Ground-state bootstrap of two coupled Kerr oscillators

Bosonic modes a and b have, with no cut-off on the number of quanta,
  H = a†²a² − a†a + b†²b² + 2b†b − 2(a†b + b†a).
Bound its lowest eigenvalue E₀ on both sides.

Bounds, including derived ones, are rounded outwards (lower ones down, upper ones up). Widths, growth factors and percentages come from the printed numbers.

H conserves a†a + b†b. Means are taken in a ground state, averaged over all phase rotations that fix H and complex conjugation, so they are real. The equations of motion are
  [a, H] = 2a†a² − a − 2b
  [b, H] = 2b†b² − 2a + 2b
Stationarity, ⟨[O, H]⟩ = 0, gives
  O = a†b: −2⟨a†b†a²⟩ + 2⟨b†²ab⟩ − 2⟨a†a⟩ + 3⟨b†a⟩ + 2⟨b†b⟩ = 0
No operator lowers the ground energy, so ⟨O†[H, O]⟩ ≥ 0:
  O = a: −2⟨a†²a²⟩ + ⟨a†a⟩ + 2⟨b†a⟩ ≥ 0
  O = a†: 2⟨a†²a²⟩ + 3⟨a†a⟩ − 2⟨b†a⟩ − 1 ≥ 0
  O = b: −2⟨b†²b²⟩ + 2⟨b†a⟩ − 2⟨b†b⟩ ≥ 0
  O = b†: 2⟨b†²b²⟩ − 2⟨b†a⟩ + 6⟨b†b⟩ + 2 ≥ 0
  O = a†a: 2⟨b†a⟩ ≥ 0
  O = a†b: 2⟨a†²b†a²b⟩ − 2⟨a†b†²ab²⟩ + 2⟨a†b†a²⟩ + ⟨a†b†ab⟩ − 2⟨b†²ab⟩ − 2⟨b†²b²⟩ + 2⟨b†a⟩ − 3⟨b†b⟩ ≥ 0

For a short certificate, H equals −2.91 + Σ v†Gv, where the positive pivots of G's Gaussian elimination show that it is a sum of squares:
  v = (b†b, b†a, a†b, a†a, 1), G = [0.693, −0.336, 0.609, −0.6695, 0.3055; −0.336, 0.376, −0.126, 0.558, −0.911; 0.609, −0.126, 0.696, −0.428, −0.325; −0.6695, 0.558, −0.428, 0.933, −1.1545; 0.3055, −0.911, −0.325, −1.1545, 2.91], pivots ≈ 0.69, 0.21, 0.026, 0.0068, 0.017
    v†Gv = 0.933a†²a² + 0.13(a†²ab + a†b†a²) − 0.126(a†²b² + b†²a²) − 0.267a†b†ab + 0.273(a†b†b² + b†²ab) + 0.693b†²b² − a†a − 2(a†b + b†a) + 2b†b + 2.91
  v = (b², ab, a²), G = [0.307, −0.273, 0.126; −0.273, 0.267, −0.13; 0.126, −0.13, 0.067], pivots ≈ 0.31, 0.024, 0.0020
    v†Gv = 0.067a†²a² − 0.13(a†²ab + a†b†a²) + 0.126(a†²b² + b†²a²) + 0.267a†b†ab − 0.273(a†b†b² + b†²ab) + 0.307b†²b²
So E₀ ≥ −2.91. With squares only, the optimum has ⟨(a†a + b†b − 2)(a†a + b†b − 3)⟩ = −0.076, which no whole number of quanta allows. Imposing the sign of such products, near the mean numbers that diagonalization gives for the Kerr modes and their total, closes 3.4% of its distance from the best upper bound found below.

By themselves, squares O†O with O above degree 2 add nothing, since their leading terms can't cancel. They count in the rows that impose both ⟨O†O⟩ ≥ 0 and ⟨O†[H, O]⟩ ≥ 0, which do not use the products. The table has the least and greatest ⟨H⟩ that the constraints allow, for all O up to a degree, from exactly checked semidefinite duals. The width between them is relative to 1.17, the best upper bound's gain over the best coherent state, whose energy is about −1.611.

constraints | free moments | lower | upper | width | seconds
squares only | 9 | −2.8837 | none | — | 0.04
squares and such products | 9 | −2.8803 | none | — | 0.06
both, degree 2 | 14 | −2.861 | −0.755 | 1.8 | 0.06
both, degree 3 | 23 | −2.811 | −2.659 | 0.13 | 0.1
both, degree 4 | 34 | −2.78414516 | −2.78414515 | 8.5×10⁻⁹ | 0.4

A trial state with 30 oscillator states a mode gives E₀ ≤ −2.78414515. With constraints left out at degree 3, each bound's distance from the opposite end of the best interval, [−2.78414516, −2.78414515], grows by the factor in brackets:

restriction | lower | upper
O above degree 2 only annihilates | −2.855 (×2.6) | −0.778 (×16)
O above degree 2 has at most one creation operator | −2.819 (×1.3) | −0.827 (×16)
no O above degree 2 mixes modes | −2.844 (×2.2) | −1.522 (×10)
⟨O†[H, O]⟩ ≥ 0 only to degree 2, stationarity kept | −2.818 (×1.3) | −0.827 (×16)
⟨O†O⟩ only to degree 2 | −2.843 (×2.2) | −2.626 (×1.3)

With ⟨H⟩ at most the trial state's energy, the constraints bound other means, beside uncertified values.

mean of | certified at degree 3 | an optimum with squares only
a†a | [1.43, 1.71] | 1.58
b†b | [0.56, 0.77] | 0.68
a†²a² | [0.96, 1.62] | 1.28
a†b + b†a | [1.77, 2.24] | 2.05
a†b†ab | [0.46, 0.92] | 0.78

The best coherent state, rounded to a = 1.1 and b = 0.7, gives E₀ ≤ −1.605. On the Fock states |0, 2⟩, |1, 1⟩, |2, 0⟩,
  H = [6, −2√2, 0; −2√2, 1, −2√2; 0, −2√2, 0],
and the vector (0.32, 0.98, 1) gives E₀ ≤ −2.78403. The ratio ⟨a†²a²⟩/⟨a†a⟩² is in [0.32, 0.80], so the number distribution is narrower than Poisson's.